Closing an energy window from both sides: the valence electrons of CaC²⁺ at 3.30 Å

CaC²⁺, with its nuclei 3.30 Å apart along z. We keep 4 electrons in 8 localized ROHF/def2-SVP orbitals of the triplet, and freeze the other 20. Filled in the mean field: 1 = s(C). Half filled: 2 = pz(C), 3 = px(C). Empty: 4 = s(Ca), 5 = py(Ca), 6 = py(C), 7 = px(Ca), 8 = pz(Ca).

H = Σ h_pq E_pq + ½ Σ (pq|rs)(E_pq E_rs − δ_qr E_ps), where E_pq = a_p†a_q + b_p†b_q, and a and b annihilate up and down electrons. Our bounds are for this finite model, defined by these rounded integrals, with h_pq = h_qp, (pq|rs) = (qp|rs) = (rs|pq) and all others zero. Repulsion integrals under 5 were replaced by their mean field. All energies are in millihartree.
h11 = −2562, h22 = −2213, h33 = −2248, h44 = −952, h55 = −885, h66 = −2270, h77 = −891, h88 = −1107, h12 = −66, h14 = 76, h18 = 183, h24 = −118, h28 = −155, h37 = 75, h48 = −209, h56 = −26
(11|11) = 566, (11|22) = 520, (11|33) = 550, (11|44) = 148, (11|55) = 153, (11|66) = 559, (11|77) = 155, (11|88) = 238, (22|22) = 563, (22|33) = 514, (22|44) = 143, (22|55) = 148, (22|66) = 522, (22|77) = 150, (22|88) = 222, (33|33) = 591, (33|44) = 140, (33|55) = 144, (33|66) = 540, (33|77) = 148, (33|88) = 221, (44|44) = 228, (44|55) = 220, (44|66) = 140, (44|77) = 220, (44|88) = 210, (55|55) = 242, (55|66) = 145, (55|77) = 212, (55|88) = 208, (66|66) = 612, (66|77) = 146, (66|88) = 222, (77|77) = 242, (77|88) = 208, (88|88) = 237
(12|12) = 98, (13|13) = 111, (14|14) = 5, (16|16) = 112, (18|18) = 24, (23|23) = 32, (24|24) = 8, (26|26) = 33, (28|28) = 22, (36|36) = 31, (38|38) = 6, (45|45) = 49, (47|47) = 49, (48|48) = 43, (57|57) = 15, (58|58) = 17, (68|68) = 6, (78|78) = 16
(11|12) = −12, (11|14) = −31, (11|18) = −72, (11|24) = 44, (11|28) = 58, (11|37) = −28, (11|48) = 59, (22|12) = 52, (22|14) = −18, (22|18) = −49, (22|24) = 47, (22|28) = 61, (22|37) = −27, (22|48) = 54, (33|12) = 26, (33|14) = −26, (33|18) = −65, (33|24) = 43, (33|28) = 56, (33|37) = −33, (33|48) = 54, (44|12) = −16, (44|24) = −8, (44|28) = −10, (44|48) = −21, (55|12) = −18, (55|18) = 5, (55|24) = −9, (55|28) = −15, (66|12) = 26, (66|14) = −27, (66|18) = −68, (66|24) = 44, (66|28) = 58, (66|37) = −29, (66|48) = 54, (77|12) = −18, (77|24) = −9, (77|28) = −14, (77|37) = 5, (88|12) = −31, (88|18) = −8, (88|28) = −6, (88|48) = 9
(12|14) = 12, (12|18) = 15, (12|24) = 6, (12|28) = 8, (12|37) = −6, (12|48) = −9, (13|17) = −6, (13|23) = 19, (13|27) = −6, (13|34) = −6, (13|38) = −15, (13|47) = 7, (13|78) = 9, (14|18) = 10, (14|28) = −7, (16|26) = 19, (16|45) = 6, (16|46) = −6, (16|58) = 7, (16|68) = −16, (18|24) = −10, (18|28) = −17, (18|37) = 6, (24|28) = 12, (25|45) = −6, (27|47) = −6, (28|37) = −7, (45|58) = 9, (47|78) = 8

We want a narrow window on the energy E of the lowest triplet. Is the lower bound or the trial state more at fault? The variational 2-RDM (two-electron reduced density matrix) lower bound, or bootstrap, is a semidefinite program. Its unknowns are the one- and two-body moments (expectation values), and it minimizes ⟨H⟩ under conditions that the true state meets. The moments that it finds, the minimizer, need not be those of any state. They can be taken real, and averaged over spin rotations and the changes of orbitals' signs that leave H unchanged. For an open shell, averaging over rotations makes the program smaller but the bound weaker. We start with the sum rules ⟨N⟩ = 4, ⟨E_pq N⟩ = 4⟨E_pq⟩ and ⟨S²⟩ = 2, and with ⟨O†O⟩ ≥ 0 for every O that removes two electrons (the P condition), adds two (Q) or moves one (G). At each step we try further conditions, going on to larger ones, up to a limit, if none gains much. We shortlist them by their results, and from that list keep the cheapest that gains at least three quarters as much as the best. We then try some larger trial states, and take the smallest that would gain more than that condition did. As if full CI were out of reach, we allow at most 321 coefficients.

For orbital 1, say, α1 = a1†a1, β1 = b1†b1, α1′ = 1 − α1, n1 = E11, m1 = 2 − n1, q1 = n1 − 1, S1 is its spin, and z1, s1 and d1 project on zero, single and double occupation. A configuration lists the number of electrons in each orbital. The upper bound comes from a cheap configuration-interaction (CI) trial state, here CI in the configurations 21100000, 01100200, 10100200, 11100001, 01100002, 10100002, 02100001, 02110000 and 10110001, at −6624.452. Its main configurations, with their weights rounded down, are 21100000 97.6%, 01100200 1.9%, 10100200 0.15%, 11100001 0.06%, 10100002 0.02%, 01100002 0.02%. We start from the minimizer's likeliest configuration, and add others, now and later, in order of their gains in perturbation theory. Numbers are computed in floating point unless they are called proved. Proved bounds are rounded outwards. Unproved energies and gains can be off by 1 in their last digit, as we round them so that they add up. Working uses the printed numbers, an expectation value given without working uses the unrounded moments, and a 0 may be a small number rounded.

Step 1. P, Q and G give −6636.904, which leaves a gap of 12.452. We show a few of the moments, rounded, in units of 10⁻⁴. We mostly pick ones that differ a lot from the trial state's, or that a test below depends on.
moment | meaning | trial state | minimizer
q3 | excess electrons in px(C) | 0 | −4939
s3 | px(C) singly occupied | 10000 | 4738
z1 | s(C) empty | 205 | 455
S1·S2 | spin correlation of s(C) and pz(C) | 2 | 182
S1·S6 | spin correlation of s(C) and py(C) | 0 | 146
E81 | an electron from s(C) to pz(Ca) | 7 | 110
E31² | a pair from s(C) to px(C) | 0 | −2102
Against the trial state, the minimizer changes the terms of H that move no electrons by +19.92. Among the others, it saves most on moving a pair from s(C) to px(C) (−23.33).

Erdahl's T1 condition is ⟨O†O + OO†⟩ ≥ 0 for any sum O of products of three annihilators. The three-body terms cancel. T2 is like T1, but for products of a creator followed by two annihilators. The negative eigenvalues of the whole T1 matrix, over spin orbitals, add up to −1707 in those units, with most weight on products of the orbitals 136 (30%), 133 (12%), 166 (11%) and 126 (10%). Those of T2 add up to −3882, led by 1†12 (14%), 1†13 (10%), 1†16 (10%) and 2†13 (6%).

To find the numbered tests, we scan thousands of simple inequalities at the minimizer, and pick a few that it breaks, favouring short ones with a large estimated gain.

(1) The spin of pz(C) can couple to s(C) only while that holds one electron, and S1·S2 is −¾ in a singlet and ¼ in a triplet. So S1·S2 ≤ ¼ s1.
⟨¼ s1 − S1·S2⟩ = ¼(81) − 182 ≈ −162, which is impossible. The trial state gives 5.3.

(2) While s(C) holds one electron, the other orbitals have spin ½ or 3/2, to make 1 in all. Then S1·S = ½(S² + S1² − (S − S1)²) is 1 or −½. So S1·S ≤ s1.
⟨S1·S⟩ = ⟨¾ s1 + S1·S2 + S1·S3 + S1·S4 + S1·S5 + S1·S6 + S1·S7 + S1·S8⟩ = ¾(81) + 182 + 148 + (−4) + 1 + 146 + (−2) + (−6) ≈ 526
⟨s1 − S1·S⟩ = 81 − 526 = −445, which is impossible. The trial state gives 0.7.

Braces limit O to some orbitals. Three sets in braces give the orbitals for each of O's three factors. Doublet or quartet limits O to that spin. We can ask that a few orbitals have a positive reduced density matrix, with only the electron numbers and spins that the other orbitals can complete. Its higher moments are new unknowns, shared with any other condition on those orbitals.
A condition's cost is its number of Lagrange multipliers: one for an equation or inequality, and r(r + 1)/2 for each spin block with r rows, which makes 6304 for P, Q and G. Its least eigenvalue is that of its matrix at the current minimizer, in the moments' units, with a row for each distinct product of operators. Its gain is the rise in the bound when we add it and solve again. A density matrix has a row for each allowed state. Higher moments are chosen to make the least eigenvalue as large as possible, even where kept conditions share them.
To search for good orbitals for a type of condition, we estimate the gains of many choices, solve with up to three of the most promising, and list the best. Other candidates may just take the orbitals of a numbered test. In all we solve with 11 conditions, and list 8.
condition | cost | least eigenvalue | gain
(2) alone | 1 | – | 3.973
(1) alone | 1 | – | 1.545
(2) for every choice of orbitals | 8 | – | 4.028
T1 on {1}{3,6}{3,6} | 11 | −187 | 1.430
density matrix of {1,2} | 14 | −253 | 2.751
T2 on {1,2,3} | 423 | −332 | 3.723
T2 on {1,2,8}†{1}{1,2,3,4,8} | 456 | −246 | 4.274
quartet T2 on {1,2,8}†{1,4,6,8}{2,4,6,8} | 465 | −36 | 0.779
We keep (2) alone, and the gap falls to 8.479.

We can also lower the upper bound. The trial state has 13 coefficients, one for each spin-adapted configuration, and we try some with more.
trial state | coefficients | fall in energy
the same CI with 01110001 and 11110000 added | 19 | 0.379
CISD (up to two electrons moved from 21100000) | 163 | 0.949
CI with at most two singly occupied orbitals | 168 | −0.193
multireference CISD (up to two electrons moved from 21100000, 01100200 or 10100200) | 255 | 1.045
The condition gained more, so the trial state stays.

Step 2.
moment | meaning | trial state | minimizer
q3 | excess electrons in px(C) | 0 | −4605
s3 | px(C) singly occupied | 10000 | 5212
z1 | s(C) empty | 205 | 325
q3n6 | excess electrons in px(C) times electrons in py(C) | 0 | −4313
E31² | a pair from s(C) to px(C) | 0 | −1661

The negative eigenvalues of T1 add up to −746, led by 136 (32%), 133 (19%), 166 (15%) and 126 (11%). Those of T2 add up to −2434, led by 1†12 (12%), 1†18 (8%), 1†16 (8%) and 1†13 (7%).

(3) This tests the spins and occupations of s(C), px(C) and py(C) with the T1 operators u = a1a3b6 and v = a1b3a6, writing (u,v) for ⟨u†v + vu†⟩.
(u,u) = ⟨α1α3β6 + α1′α3′β6′⟩ = ⟨¼ m1 + ¼ n6 − ¼ m1q3 − ¼ m1n6 + ¼ q3n6 + ⅓ S1·S3 − ⅓ S1·S6 − ⅓ S3·S6⟩ = ¼(715) + ¼(5283) − ¼(245) − ¼(941) + ¼(−4313) + ⅓(−7) − ⅓(14) − ⅓(242) ≈ 37
(v,v) = ⟨α1β3α6 + α1′β3′α6′⟩ = ⟨¼ m1 + ¼ n6 − ¼ m1q3 − ¼ m1n6 + ¼ q3n6 − ⅓ S1·S3 + ⅓ S1·S6 − ⅓ S3·S6⟩ = ¼(715) + ¼(5283) − ¼(245) − ¼(941) + ¼(−4313) − ⅓(−7) + ⅓(14) − ⅓(242) ≈ 51
(u,v) = ⟨−a3†b6†b3a6⟩ = ⟨⅔ S3·S6⟩ = ⅔(242) ≈ 161
For O = u − v, (O,O) = 37 + 51 − 2(161) = −234, which is impossible. The trial state gives 20.5.

(4) This tests the amplitude for moving an electron from s(C) to pz(C) with the T2 operators u = b1†a1a8, v = b2†a1a8 and w = b6†a1a6.
(u,u) = ⟨α1β1′α8 + α1′β1α8′⟩ = ⟨½ m1 − z1 + ⅔ S1·S8⟩ = ½(715) − 325 + ⅔(−7) ≈ 27.8
(v,v) = ⟨α1β2′α8 + α1′β2α8′⟩ = ⟨¼ m1 + ¼ n8 + ¼ m1q2 − ¼ m1n8 − ¼ q2n8 + ⅓ S1·S2 + ⅓ S1·S8 + ⅓ S2·S8⟩ = ¼(715) + ¼(131) + ¼(−185) − ¼(218) − ¼(−37) + ⅓(25) + ⅓(−7) + ⅓(−33) = 115
(w,w) = ⟨α1α6β6′ + α1′α6′β6⟩ = ⟨½ n6 − d6 + ⅔ S1·S6⟩ = ½(5283) − 92 + ⅔(14) ≈ 2559
(u,v) = ⟨b2†b1α1′ − b2†b1α8⟩ = ⟨½ E21m1 − ⅓ E21n8 − ⅙ E81E28⟩ = ½(−127) − ⅓(34) − ⅙(−17) = −72
(u,w) = ⟨−a8†b6†b1a6⟩ = ⟨−⅙ E81n6 − ⅓ E61E86⟩ = −⅙(400) − ⅓(398) ≈ −199
(v,w) = ⟨−a8†b6†b2a6⟩ = ⟨−⅙ E82n6 − ⅓ E62E86⟩ = −⅙(−317) − ⅓(252) ≈ −31
For O = 17u + 9v + w, (O,O) = 289(27.8) + 81(115) + 2559 + 306(−72) + 34(−199) + 18(−31) ≈ −9448, which is impossible. The trial state gives 4205.

We solve with 12 conditions, and list 8.
condition | cost | least eigenvalue | gain
T1 on {1}{3}{6} | 4 | −118 | 0.316
(3) for every choice of orbitals | 168 | – | 0.319
T2 on {1,2,8} | 423 | −161 | 0.781
density matrix of {1,2,6,8} | 427 | −8.0 | 3.092
T2 on {1,2,8}†{1}{1,2,3,4,8} | 456 | −103 | 1.247
T2 on {1,2,8}†{1}{1,2,3,6,7,8} | 681 | −99 | 1.776
quartet T2 on {1,2,3,6}†{1,4,6,8}{3,4,6,8} | 820 | −52 | 1.027
T1 on {1,2,3,6,8} | 875 | −131 | 1.394
We keep the density matrix of {1,2,6,8}, and the gap falls to 5.387.

trial state | coefficients | fall in energy
the same CI with 01110001, 11110000, 20100001 and 11000011 added | 23 | 0.517
the same CI with 01110001, 11110000, 20100001, 11000011, 10200010, 12000010, 20000011 and 12100000 added | 27 | 0.714
CISD (up to two electrons moved from 21100000) | 163 | 0.949
multireference CISD (up to two electrons moved from 21100000, 01100200 or 10100200) | 255 | 1.045
The condition gained more, so the trial state stays.

Step 3.
moment | meaning | trial state | minimizer
q3 | excess electrons in px(C) | 0 | −2213
s3 | px(C) singly occupied | 10000 | 7718
q3n6 | excess electrons in px(C) times electrons in py(C) | 0 | −2240
S3·S6 | spin correlation of px(C) and py(C) | 0 | 115
E31² | a pair from s(C) to px(C) | 0 | −724
Against the trial state, the minimizer changes the terms of H that move no electrons by +9.52. Among the others, it saves most on moving a pair from s(C) to px(C) (−8.04).

The negative eigenvalues of T1 add up to −428, led by 136 (45%), 123 (18%), 114 (8%) and 118 (7%). Those of T2 add up to −1234, led by 1†13 (15%), 1†14 (6%), 1†18 (5%) and 1†12 (5%).

(5) This tests the spins and occupations of s(C), px(C) and py(C) with the T1 operators u = a1b3a6, v = a1a3b6 and w = b1a3a6.
(u,u) = ⟨α1β3α6 + α1′β3′α6′⟩ = ⟨¼ m1 + ¼ n6 − ¼ m1q3 − ¼ m1n6 + ¼ q3n6 − ⅓ S1·S3 + ⅓ S1·S6 − ⅓ S3·S6⟩ = −12, which is already impossible
(v,v) = ⟨α1α3β6 + α1′α3′β6′⟩ = ⟨¼ m1 + ¼ n6 − ¼ m1q3 − ¼ m1n6 + ¼ q3n6 + ⅓ S1·S3 − ⅓ S1·S6 − ⅓ S3·S6⟩ = 7
(w,w) = ⟨β1α3α6 + β1′α3′α6′⟩ = ⟨¼ m1 + ¼ n6 − ¼ m1q3 − ¼ m1n6 + ¼ q3n6 − ⅓ S1·S3 − ⅓ S1·S6 + ⅓ S3·S6⟩ = 65
(u,v) = ⟨−a3†b6†b3a6⟩ = ⟨⅔ S3·S6⟩ = 77
(u,w) = ⟨−a1†b3†b1a3⟩ = ⟨⅔ S1·S3⟩ = 19
(v,w) = ⟨−a1†b6†b1a6⟩ = ⟨⅔ S1·S6⟩ = 0
For O = 4u − 3v − w, (O,O) = 16(−12) + 9(7) + 65 − 24(77) − 8(19) + 6(0) = −2064, which is impossible. The trial state gives 243.

(6) An odd number of electrons in s(C), px(C), py(C) and pz(Ca) leaves a net spin. With Y = m1 − q3 − n6 − n8 and T = S1 − S3 + S6 − S8, Y + 2Tz is odd, so its square is at least 1, and averaging over rotations gives 3Y² + 4T² ≥ 3.
⟨Y²⟩ = ⟨1 + m1 + n6 + n8 + 2 z1 − s3 + 2 d6 + 2 d8 − 2 m1q3 − 2 m1n6 − 2 m1n8 + 2 q3n6 + 2 q3n8 + 2 n6n8⟩ = 190
⟨T²⟩ = ⟨¾ s1 + ¾ s3 + ¾ s6 + ¾ s8 − 2 S1·S3 + 2 S1·S6 − 2 S1·S8 − 2 S3·S6 + 2 S3·S8 − 2 S6·S8⟩ = 7206
⟨3Y² + 4T² − 3⟩ = 3(190) + 4(7206) − 30000 = −606, which is impossible. The trial state gives 147. Mixing in 606/753 ≈ 80% of the trial state would repair it, so alone it can close at most that much of the gap.

T2′ extends T2 by letting each of its two squares add its own single annihilators, on any of the same orbitals, to O.
We solve with 11 conditions, and list 8.
condition | cost | least eigenvalue | gain
(6) alone | 1 | – | 0.114
T1 on {1}{3}{6} | 4 | −81 | 0.495
(5) with any coefficients | 6 | −81 | 0.495
T2′ on {1,3} | 81 | −12 | 0.032
T1 on {1,3,6,8} | 220 | −89 | 0.589
density matrix of {1,3,6,8} | 427 | −5.5 | 1.610
T2 on {1,2,8}†{1}{1,2,3,6,7,8} | 681 | −56 | 0.480
T2 on {1,2,3,8}†{1,8}{2,3,8} | 1200 | −87 | 0.909
The last addition has raised the gain of T1 on {1}{3}{6} from 0.316 to 0.495. We keep the density matrix of {1,3,6,8}, and the gap falls to 3.777.

trial state | coefficients | fall in energy
the same CI with 01110001 and 11110000 added | 19 | 0.379
CI with a fixed number of electrons in each group of orbitals (2 in {1,8}, 1 in {2,4}, 1 in {3,6}, 0 in {5}, 0 in {7}) | 20 | −17.403
the same CI with 01110001, 11110000, 20100001, 11000011, 10200010, 12000010, 20000011 and 12100000 added | 27 | 0.714
CISD (up to two electrons moved from 21100000) | 163 | 0.949
The condition gained more, so the trial state stays.

Step 4.
moment | meaning | trial state | minimizer
q3 | excess electrons in px(C) | 0 | −3855
s3 | px(C) singly occupied | 10000 | 5942
m1q3 | holes in s(C) times excess electrons in px(C) | 0 | 145
E65 | an electron from py(Ca) to py(C) | 0 | 370
E31² | a pair from s(C) to px(C) | 0 | −1218

The negative eigenvalues of T1 add up to −177, led by 123 (59%), 223 (13%), 114 (7%) and 117 (6%). Those of T2 add up to −616, led by 1†13 (15%), 2†13 (12%), 1†12 (8%) and 1†14 (6%).

(7) This tests the amplitude for moving an electron from s(C) to pz(C) with the T1 operators u = a1a2b3, v = a1b2a3 and w = a2b2a3.
(u,u) = ⟨α1α2β3 + α1′α2′β3′⟩ = ⟨¼ + ¼ q2 + ¼ q3 − ¼ m1q2 − ¼ m1q3 + ¼ q2q3 + ⅓ S1·S2 − ⅓ S1·S3 − ⅓ S2·S3⟩ = 971
(v,v) = ⟨α1β2α3 + α1′β2′α3′⟩ = ⟨¼ + ¼ q2 + ¼ q3 − ¼ m1q2 − ¼ m1q3 + ¼ q2q3 − ⅓ S1·S2 + ⅓ S1·S3 − ⅓ S2·S3⟩ = 975
(w,w) = ⟨α2β2α3 + α2′β2′α3′⟩ = ⟨½ − ½ s2 + ½ q2q3⟩ = 63
(u,v) = ⟨−a2†b3†b2a3⟩ = ⟨⅔ S2·S3⟩ = 994
(u,w) = ⟨a3†b2†b3a1⟩ = ⟨⅙ E21 + ⅙ E21q3 + ⅓ E31E23⟩ = −33
(v,w) = ⟨−a2†a1 + a2†a1β2 + a2†a1α3⟩ = ⟨−⅓ E21 + ½ E21n2 + ⅙ E21q3 − ⅙ E31E23⟩ = 26
For O = 2u − 2v + w, (O,O) = 4(971) + 4(975) + 63 − 8(994) + 4(−33) − 4(26) = −341, which is impossible. The trial state gives 107.

We solve with 15 conditions, and list 9.
condition | cost | least eigenvalue | gain
T1 on {1,2,3} | 37 | −38 | 0.270
T2 on {1,2,3} | 423 | −59 | 0.360
density matrix of {1,2,3,8} | 427 | −3.8 | 1.696
T2 on {1,2,3,4,7,8}†{1}{1,2,3} | 543 | −69 | 0.553
T1 on {1,2,3,4,8} | 875 | −59 | 0.485
T2 on {1,2,3,8}†{1,8}{2,3,8} | 1200 | −65 | 0.442
quartet T2 on {1,2,4,7,8} | 1275 | −1.9 | 0.008
T1 on {1,2,3,4,6,8} | 2695 | −63 | 0.702
T2 on {1,2,3,4,7,8}†{1,2,3}{2,3,8} | 4236 | −76 | 0.747
We keep the density matrix of {1,2,3,8}, and the gap falls to 2.081.

trial state | coefficients | fall in energy
the same CI with 01110001 and 11110000 added | 19 | 0.379
the same CI with 01110001, 11110000, 20100001, 11000011, 10200010, 12000010, 20000011 and 12100000 added | 27 | 0.714
CISD (up to two electrons moved from 21100000) | 163 | 0.949
multireference CISD (up to two electrons moved from 21100000, 01100200 or 10100200) | 255 | 1.045
The condition gained more, so the trial state stays.

We stop here, at our limit of four steps.

These four additions cost 1282. Leaving out each addition in turn would lose 0.001, 1.823, 1.571 and 1.696. For comparison, with the last trial state, P, Q and G would leave 8.962 with all of T1 at a cost of 15792, or 2.223 with all of T2′ at a cost of 164856.

For the member of the multiplet with Sz = S, which S₊ annihilates, instead of the average over rotations, P, Q and G alone would cost 18200 and leave an energy gap of 1.300.

For the conditions that we kept, the Lagrange multipliers write H as a constant plus terms with nonnegative expectation values (a sum-of-squares certificate, too long to print). Rounding them and the trial state, checking in exact arithmetic and rounding the result outwards proves −6626.534 ≤ E ≤ −6624.451.
Evaluating the certificate in the trial state shows where the remaining gap is, rounded so as to add up: 0.563 in P, 0.206 in Q, 1.039 in G, 0.001 in (2), 0.094 in the density matrix of {1,2,6,8}, 0.037 in the density matrix of {1,3,6,8} and 0.141 in the density matrix of {1,2,3,8}. Full CI, which is affordable here, gives −6625.504, so 1.052 of the gap is the trial state's own error.